Temple and Schur bounds for Fe₃ as a sulfide-bridged linear trimer

Sites 1, 3 are Fe²⁺ (s = 2); site 2 is Fe³⁺ (s = 5/2). H = Σ J Sᵢ·Sⱼ over 3 bonds (model values, cm⁻¹):
J = 130 on 1–3
J = 120 on 1–2
J = 90 on 2–3
Bound E(S), the lowest energy of total spin S, and find the ground state's spin.

Bounds are rounded outwards (lower ones down, upper ones up), and the squared elements w and the terms of Schur's sum are rounded up. Errors and differences come from the printed numbers.

With S(…) summing spins, H is H₀ = 90 S₂·S₃ + 120 S₁·S(2,3) plus V = 10 S₁·S₃. If S(2,3) has spin a, H₀ has Kambe's levels ε = −15 a(a+1) + 60 S(S+1) − 1023.75. Also 10 S₁·S₃ ≥ −10×2×(2 + 1) = −60.

By Weyl, a sector's nth level is at least its nth ε − 60; ρ is this bound for n = 2. Its first Kambe state has ⟨H⟩ = η ≥ E, where each bond of V adds J × projection factors × the dot product of the groups it joins. V's squared elements w to other states follow from 6j symbols, and only nonzero ones are listed. Temple gives E ≥ η − Σw/(ρ − η) if η < ρ. The Schur complement gives E ≥ L if L < ρ and Σ w/(ε − 60 − L) ≤ η − L.

S = 3/2, 4 multiplets: a = 7/2 at ε = −1035, 5/2 at −930, 3/2 at −855, 1/2 at −810.
  η = −1035 + 10×(26/63)×(−9) = −7505/7, between −1072.143 and −1072.142, and ρ = −990.
  To a = 5/2 at −930: w = 10²×108/49 < 220.5
  Temple: E ≥ −1072.143 − 220.5/82.142 ≥ −1074.83.
  Schur: L = −1074.75 works, as 220.5/84.75 ≤ 2.602 ≤ 2.607.

S = 1/2, 2 multiplets: a = 5/2 at ε = −1110, 3/2 at −1035.
  η = −1110 + 10×(12/35)×(−7) = −1134, and ρ = −1095.
  To a = 3/2 at −1035: w = 10²×36/25 = 144
  Temple: E ≥ −1134 − 144/39 ≥ −1137.70.
  Schur: L = −1137.4 works, as 144/42.4 ≤ 3.397 ≤ 3.4.

Diagonalization certifies −1073.93904 ≤ E(3/2) ≤ −1073.93903. Errors from that upper end, relative to η − E ≈ −1072.142 + 1073.93903 = 1.79703, with Schur and Ritz keeping the lowest Kambe states exactly:
  Weyl: ≥ −1095 (1172%)
  Temple: ≥ −1074.83 (50%)
  1 state: ≥ −1074.75 (45%), ≤ −1072.142 (100%)
  2 states: ≥ −1073.951 (0.67%), ≤ −1073.905 (1.9%)
  3 states: ≥ −1073.93919 (<0.01%), ≤ −1073.93863 (0.022%)
Second-order perturbation theory, −1072.142 − 220.5/105 ≈ −1074.24, is too low by 17% of η − E.

For other spins Weyl gives E(5/2) ≥ −930 from a = 9/2, E(7/2) ≥ −510 from a = 9/2, E(9/2) ≥ 30 from a = 9/2, and no less for the rest. So S = 1/2 is lowest, by between −1073.93904 + 1134 = 60.06096 and −1073.93903 + 1137.4 = 63.46097 cm⁻¹.